Sobolev-type inequalities for a Coulomb-plus-quadratic potential in four dimensions

(a) A particle in four dimensions has H = −∇² + V with V = r²/2 − 4/r (ħ²/2m = 1). E₀ is its lowest energy. Bound E₀ from below by integrals over the classically allowed region.
(b) E₀ is its lowest energy with angular momentum ℓ = 1. The rest is as in (a).
(c) E₀ is its lowest energy with angular momentum ℓ = 3. The rest is as in (a).

Bounds are rounded outwards (lower ones down, upper ones up), and integrals are rounded up. Gaps and percentages come from the rounded numbers as printed.

(a) The ground state has no node, so work among radial states. Here ∇²ψ = ψ″ + 3ψ′/r, with weight r³.

On the line, a well −v binds with energy at most κ², where κ^(2p − 1) = Cₚ∫vᵖ, C₁ = 1/2, C₂ = 3/16 and C₃ = 5/36 (Keller's sharp form of Sobolev's inequality). In the variable ln r, H ≥ μ says that the well r²(μ − V) binds with κ ≤ 1. V increases, so for μ = V(R) it is enough that Cₚ∫r^(2p − 1)(μ − V)ᵖ dr over (0, R) is at most 1.

With r = Rs, μ − V = a(1 − s²) + b(1/s − 1), where a = R²/2 and b = 4/R. Let Iₚ = ∫r^(2p − 1)(μ − V)ᵖ over (0, R).

I₁ = R²(a/4 + b/2) = R⁴/8 + 2R. At R = 0.9, with each term rounded up, that is at most 0.083 + 1.8 = 1.883, within the allowed 2, so E₀ ≥ (1/2)·0.9² − 4/0.9 = −7271/1800 > −4.040.

I₂ = R⁴(a²/24 + ab/10 + b²/12) = R⁸/96 + R⁵/5 + 4R²/3. At R = 1.54, with each term rounded up, that is at most 0.33 + 1.733 + 3.163 = 5.226, within the allowed 16/3, so E₀ ≥ (1/2)·1.54² − 4/1.54 > −1.412.

I₃ = R⁶(a³/120 + 11a²b/420 + 9ab²/280 + b³/60) = R¹²/960 + 11R⁹/420 + 9R⁶/35 + 16R³/15. At R = 1.48, with each term rounded up, that is at most 0.116 + 0.893 + 2.703 + 3.458 = 7.17, within the allowed 36/5, so E₀ ≥ (1/2)·1.48² − 4/1.48 > −1.608.

Upper bound. The mean energy of any trial state is at least E₀. The state ψ = e^(−ar) has ⟨rⁿ⁺¹⟩/⟨rⁿ⟩ = (n + 4)/(2a), and kinetic energy a². So ⟨H⟩ = a² + 5/(2a²) − 8a/3, which has a minimum near a = 1.78, and a = 5/3 gives E₀ ≤ 25/9 + 9/10 − 40/9 = −23/30 < −0.766.

A more flexible state does better. Take ψ = (1 + 5r/2)φ with φ = e^(−5r/2), so that ψ′/φ = −25r/4. Averaging over the normalized φ², ⟨rⁿ⁺¹⟩/⟨rⁿ⟩ = (n + 4)/5, so ⟨1/r⟩ = 5/3, ⟨r⟩ = 4/5, ⟨r²⟩ = 4/5, ⟨r³⟩ = 24/25 and ⟨r⁴⟩ = 168/125. Then
  norm = ⟨25r²/4 + 5r + 1⟩ = 5 + 4 + 1 = 10
  kinetic = ⟨625r²/16⟩ = 125/4
  potential = ⟨25r⁴/8 + 5r³/2 + r²/2 − 25r − 20 − 4/r⟩ = 21/5 + 12/5 + 2/5 − 20 − 20 − 20/3 = −119/3
and E₀ ≤ (125/4 − 119/3)/10 = −101/120 < −0.841.

So −1.412 ≤ E₀ ≤ −0.841, a gap of 19% of the kinetic energy (3.02). Numerically (uncertified) E₀ ≈ −0.8580. On the same scale the lower bounds −4.040, −1.412 and −1.608 miss it by 105%, 18% and 25%, and the upper bounds −0.766 and −0.841 by 3.0% and 0.56%.

(b) Writing ψ = rYf(r), with Y a spherical harmonic, makes f a radial function in 6 dimensions, with ∇²f = f″ + 5f′/r and weight r⁵.

In the variable ln r, H ≥ μ says that the well r²(μ − V) binds with κ ≤ 2. V increases, so for μ = V(R) it is enough that Cₚ∫r^(2p − 1)(μ − V)ᵖ dr over (0, R) is at most 2^(2p − 1).

With r = Rs, μ − V = a(1 − s²) + b(1/s − 1), where a = R²/2 and b = 4/R.

I₁ = R²(a/4 + b/2) = R⁴/8 + 2R. At R = 1.5, with each term rounded up, that is at most 0.633 + 3 = 3.633, within the allowed 4, so E₀ ≥ (1/2)·1.5² − 4/1.5 = −37/24 > −1.542.

I₂ = R⁴(a²/24 + ab/10 + b²/12) = R⁸/96 + R⁵/5 + 4R²/3. At R = 2.48, with each term rounded up, that is at most 14.91 + 18.77 + 8.21 = 41.89, within the allowed 128/3, so E₀ ≥ (1/2)·2.48² − 4/2.48 = 28332/19375 > 1.462.

I₃ = R⁶(a³/120 + 11a²b/420 + 9ab²/280 + b³/60) = R¹²/960 + 11R⁹/420 + 9R⁶/35 + 16R³/15. At R = 2.48, with each term rounded up, that is at most 56.4 + 93 + 59.9 + 16.3 = 225.6, within the allowed 1152/5, so E₀ ≥ (1/2)·2.48² − 4/2.48 = 28332/19375 > 1.462.

Upper bound. The state f = e^(−a²r²/2) has ⟨rⁿ⁺²⟩/⟨rⁿ⟩ = (n + 6)/(2a²) and ⟨r⟩ = 15√π/(16a), and kinetic energy 3a². So ⟨H⟩ = 3a² + 3/(2a²) − 3√π·a/2, which has a minimum near a = 0.978, and a = 1 gives E₀ ≤ 3 + 3/2 − 3√π/2 = 9/2 − 3√π/2 < 1.842.

So 1.462 ≤ E₀ ≤ 1.842, a gap of 13% of the kinetic energy (2.91). Numerically (uncertified) E₀ ≈ 1.8002. On the same scale the lower bounds −1.542, 1.462 and 1.462 miss it by 115%, 12% and 12%, and the upper by 1.4%.

(c) Writing ψ = r³Yf(r), with Y a spherical harmonic, makes f a radial function in 10 dimensions, with ∇²f = f″ + 9f′/r and weight r⁹.

In the variable ln r, H ≥ μ says that the well r²(μ − V) binds with κ ≤ 4. V increases, so for μ = V(R) it is enough that Cₚ∫r^(2p − 1)(μ − V)ᵖ dr over (0, R) is at most 4^(2p − 1).

With r = Rs, μ − V = a(1 − s²) + b(1/s − 1), where a = R²/2 and b = 4/R.

I₁ = R²(a/4 + b/2) = R⁴/8 + 2R. At R = 2.2, with each term rounded up, that is at most 2.929 + 4.4 = 7.329, within the allowed 8, so E₀ ≥ (1/2)·2.2² − 4/2.2 = 331/550 > 0.601.

I₂ = R⁴(a²/24 + ab/10 + b²/12) = R⁸/96 + R⁵/5 + 4R²/3. At R = 3.47, with each term rounded up, that is at most 219 + 100.7 + 16.1 = 335.8, within the allowed 1024/3, so E₀ ≥ (1/2)·3.47² − 4/3.47 > 4.867.

I₃ = R⁶(a³/120 + 11a²b/420 + 9ab²/280 + b³/60) = R¹²/960 + 11R⁹/420 + 9R⁶/35 + 16R³/15. At R = 3.56, with each term rounded up, that is at most 4317 + 2406 + 524 + 49 = 7296, within the allowed 36864/5, so E₀ ≥ (1/2)·3.56² − 4/3.56 > 5.213.

Upper bound. The state f = e^(−a²r²/2) has ⟨rⁿ⁺²⟩/⟨rⁿ⟩ = (n + 10)/(2a²) and ⟨r⟩ = 315√π/(256a), and kinetic energy 5a². So ⟨H⟩ = 5a² + 5/(2a²) − 35√π·a/32, which has a minimum near a = 0.894, and a = 9/10 gives E₀ ≤ 81/20 + 250/81 − 63√π/64 < 5.392.

So 5.213 ≤ E₀ ≤ 5.392, a gap of 4.5% of the kinetic energy (4.00). Numerically (uncertified) E₀ ≈ 5.3848. On the same scale the lower bounds 0.601, 4.867 and 5.213 miss it by 120%, 13% and 4.3%, and the upper by 0.18%.